Three-index conditions on a few orbitals: FSO, (5e, 5o)

The model geometry is Cs, with these bond lengths in Å: S–O 1.47; S–F 1.63. Angle: F–S–O 109°. H is the Coulomb Hamiltonian of 5 electrons in the 5 natural orbitals of a ²A″ CASSCF/cc-pVDZ solution, with 14 inner orbitals (11 a′, 3 a″) kept full. This finite model is defined by its integrals in double precision, and its lower bounds say nothing about the continuum.

Orbitals (Cs labels; main atomic weights; outer means beyond the valence shells):
1 (a′): σ(S–O); O 2p 58%, S 3p 31%
2 (a′): σ(S–F); F 2p 68%, S 3p 16%
3 (a″): π*(S–O); S 3p 52%, O 2p 45%
4 (a′): σ*(S–F); S 3p 46%, F 2p 17%, non-valence 10%
5 (a′): partly outer

The determinant Φ with occupations |22100⟩ and unpaired spins up lies at −571.7549 hartree. E is H's lowest doublet eigenvalue, in millihartree (mEh) from there, and −E will be called the correlation energy. On which orbitals must T1 and T2′ be imposed to mend the DQG lower bound?

Energy bounds are rounded outwards (lower ones down, upper ones up). The gaps and percentages that follow come from the printed numbers, and are rounded up where marked ≤.

⟨H⟩ is linear in the one- and two-electron density matrices (the moments), so its minimum under conditions that every state obeys is a lower bound, here certified in interval arithmetic. The minimizing moments are called the optimum. With annihilators a, occupations n = a†a and their total N, ⟨B†B⟩ ≥ 0 for any linear combination B of monomials aa (D), a†a† (Q) or a†a (G). For aaa (T1) or a†aa (T2), the three-electron terms cancel in ⟨B†B + BB†⟩ ≥ 0. T2′ is ⟨B†B + CC†⟩ ≥ 0, where C is of type a†aa and B adds single annihilators to it. With S_z = S = 1/2, the sum rules are ⟨X(N↑ − 3)⟩ = ⟨X(N↓ − 2)⟩ = ⟨XS₊⟩ = 0 for X = 1 or a†a.

Full CI (35 ²A″ functions) gives a state Ψ with the leading weights |22100⟩ 0.977, |20120⟩ 0.010, |02111⟩ 0.0034, |02102⟩ 0.0023, |20111⟩ 0.0022, |02120⟩ 0.0021 and occupations 1.982, 1.971, 1.000, 0.033, 0.014. Ψ proves E ≤ −43.5874 and is numerically exact, so a lower bound's gap to that is its own slack. DQG gives E ≥ −43.7020 in 0.1 s, a gap of 0.1146 mEh, or 0.26% of the correlation energy.

Restricted to k orbitals, T1 and T2′ are matrices with one row for each operator, or C(2k,3) + 2k C(2k,2) + 2k rows. The DQG optimum, with (uncertified) occupations 1.982, 1.971, 1.000, 0.033, 0.014, violates them by over 10⁻⁵ on 5 of the 10 pairs, 10 of the 10 triples and 5 of the 5 quadruples of orbitals. An eigenvalue is the least value of a condition's mean square over B with coefficients of norm 1. Each line below adds the conditions on one of the most violated sets to DQG, or on all sets of a size at once, as separate matrices.
orbitals | rows | lowest eigenvalue | E ≥ | DQG gap closed
{3,4} | 32 | −0.00005 | −43.7005 | 1.3%
{4,5} | 32 | −0.00004 | −43.7010 | 0.9%
{2,4,5} | 116 | −0.00012 | −43.6895 | 11%
{1,4,5} | 116 | −0.00011 | −43.6870 | 13%
{1,2,4} | 116 | −0.00010 | −43.6943 | 6.7%
{1,2,4,5} | 288 | −0.00026 | −43.5889 | 99%
{2,3,4,5} | 288 | −0.00013 | −43.6748 | 24%
{1,3,4,5} | 288 | −0.00011 | −43.6674 | 30%
{1,2,3,4} | 288 | −0.00010 | −43.6716 | 27%
all pairs | 320 | – | −43.6967 | 4.6%
all triples | 1160 | – | −43.6614 | 35%
all quadruples | 1440 | – | −43.5885 | 99.0%

Now grow the best of those quadruples, 1 [σ(S–O)], 2 [σ(S–F)], 4 [σ*(S–F)] and 5 [partly outer], by adding each time the orbital that exposes the lowest eigenvalue. The DQG optimum violates T1 on the set. For B = a₅↑a₂↓a₁↓ (braces are anticommutators), {B†, B} = n₁↓n₂↓n₅↑ + (1−n₁↓)(1−n₂↓)(1−n₅↑) = 1 − n₁↓ − n₂↓ − n₅↑ + n₁↓n₂↓ + n₁↓n₅↑ + n₂↓n₅↑ has the mean 0.00002 in Ψ, but −0.00005 in that optimum.
The DQG optimum violates T2′ on the set. For B = a†₅↑a₅↓a₄↓, {B†, B} = n₄↓(1−n₅↑)n₅↓ + (1−n₄↓)n₅↑(1−n₅↓) = n₅↑ − n₄↓n₅↑ + n₄↓n₅↓ − n₅↑n₅↓ has the mean 0.00008 in Ψ, but −0.00003 in that optimum. With 288 rows on {1,2,4,5} (0.4 s), E ≥ −43.5889: 99% of the DQG gap is closed.

Orbital 3 [π*(S–O)] comes last. With 580 rows on {1,2,3,4,5} (0.7 s), E ≥ −43.5875: 99.9% of the DQG gap is closed, and 0.0001 mEh (≤ 0.00023% of the correlation energy) is left.

Leaving one orbital out loses part of the full gain, from DQG to T1 and T2′ on all orbitals:
orbital | occupation in Ψ | E ≥ | share of the full gain lost
1 [σ(S–O)] | 1.982 | −43.6748 | 76%
2 [σ(S–F)] | 1.971 | −43.6674 | 70%
3 [π*(S–O)] | 1.000 | −43.5889 | 1.2%
4 [σ*(S–F)] | 0.033 | −43.6796 | 80%
5 [partly outer] | 0.014 | −43.6716 | 73%

So 4 of the 5 orbitals, with 50% of the rows, bring 99% of what all 5 gain.